Bounds on the spin states of two spin-1/2 ions joined by a ligand at 90°

The cluster has four orbitals and six electrons, with model parameters in eV:
- ions A and B: orbital d₁ at ε = 0; U = 3
- ligand L: orbitals x and y at ε = −8; U = 4, J = 0.8
Each atom has Σ εᵢnᵢ + U Σ nᵢ↑nᵢ↓, plus Kanamori's (U − 5J/2)nᵢnⱼ − 2J Sᵢ·Sⱼ + J(c†ᵢ↑c†ᵢ↓cⱼ↓cⱼ↑ + h.c.) for each pair of its orbitals. The hopping −t Σσ (c†ᵢσ cⱼσ + h.c.) has t = 0.71 for A(d₁)–L(x), A(d₁)–L(y) and B(d₁)–L(y); t = −0.71 for B(d₁)–L(x).

E(S) is this finite model's lowest energy with total spin S, measured from −16 eV, the rounded minimum without hopping. Which spin is lowest, and how much of the Hilbert space does a proof need?

Bounds are rounded outwards (lower ones down, upper ones up, after a tiny safety margin that can shift even round values). Unless stated otherwise, differences and percentages come from the printed numbers, and those marked ≤ are rounded up.

Write n(s) for an atom with n electrons and spin s. The atomic multiplets used below are
- A and B: 0(0) at 0; 1(1/2) at 0; 2(0) at 3
- L: 2(1) at −14.4; 2(0) at −12.8 and −11.2; 3(1/2) at −16; 4(0) at −16

Sort the states of spin S into classes by the multiplet on each atom, merging classes that differ by a symmetry of the bond pattern. If a state's parts have lengths xₖ, then ⟨H⟩ ≥ Σ fₖxₖ² − 2Σ τₖₗxₖxₗ, where fₖ is class k's atomic energy and τₖₗ, for l < k, is the norm of the hopping between two classes. So this comparison matrix's lowest eigenvalue bounds E(S) from below. The matrix has five classes for S = 0 and three classes for S = 1.

class | A L B | f | τ to earlier rows, S = 0 | τ to earlier rows, S = 1 | x² at the bound, S = 1 | true weight
1 | 1(1/2) 4(0) 1(1/2) | 0 | – | – | 0.844 | 0.844
2 | 2(0) 3(1/2) 1(1/2) | 3 | 1.42 to 1 | 1.42 to 1 | 0.151 | 0.151
3 | 2(0) 4(0) 0(0) | 3 | 1.42 to 2 | no such state | – | –
4 | 2(0) 2(1) 2(0) | 7.6 | no such state | 1.42 to 2 | 0.005 | 0.005
5 | 2(0) 2(0) 2(0) | 9.2 | 1.42 to 2 | no such state | – | –
6 | 2(0) 2(0) 2(0) | 10.8 | 1.42 to 2 | no such state | – | –

With their entries unrounded, the matrices' lowest eigenvalues are at least −0.72018 and −0.60100. Next, keep all states below a cut in f. Alone they give an upper bound. Keeping their coupling to the rest, whose own block is replaced by floors from its comparison matrix, gives a lower bound. For S = 1 the cuts keep 1, 5 and 6 of 6 states. The last row is a verified diagonalization, and the others took 0.04 s in all.

method | E(0) | E(1)
classes by charge alone | ≥ −0.6869 | ≥ −0.6010
classes by multiplet | ≥ −0.7202 | ≥ −0.6010
cut at 1 eV | [−0.721, 0.001] | [−0.601, 0.001]
cut at 6 eV | [−0.5950, −0.5655] | [−0.6010, −0.5655]
cut at 10 eV | [−0.5950, −0.5949] | [−0.6010, −0.6009]
all states | [−0.59497, −0.59496] | [−0.60100, −0.60099]

For S = 1 the multiplet bound is tight to 10⁻⁶ eV before rounding. Finer classes needn't help: for S = 0, splitting the charge classes by multiplet lowers the bound. The ground state is a triplet, and the singlet is 6.02 to 6.04 meV higher. Given its upper bound, the rows down to the cut at 6 eV already exclude the other spin shown. Comparing the bounds by multiplet with each other would wrongly favour S = 0.

With every hopping scaled, the bound by multiplet and a numerical eigenvector give these brackets.

factor | E(0) | E(1) | width/|E(1)|
0.25 | [−0.04236, −0.04162] | [−0.04166, −0.04165] | ≤0.03%
0.5 | [−0.173, −0.162] | [−0.16273, −0.16272] | ≤0.01%
1.5 | [−1.603, −1.204] | [−1.22322, −1.22321] | ≤0.01%
2 | [−2.691, −1.921] | [−1.95962, −1.95961] | ≤0.01%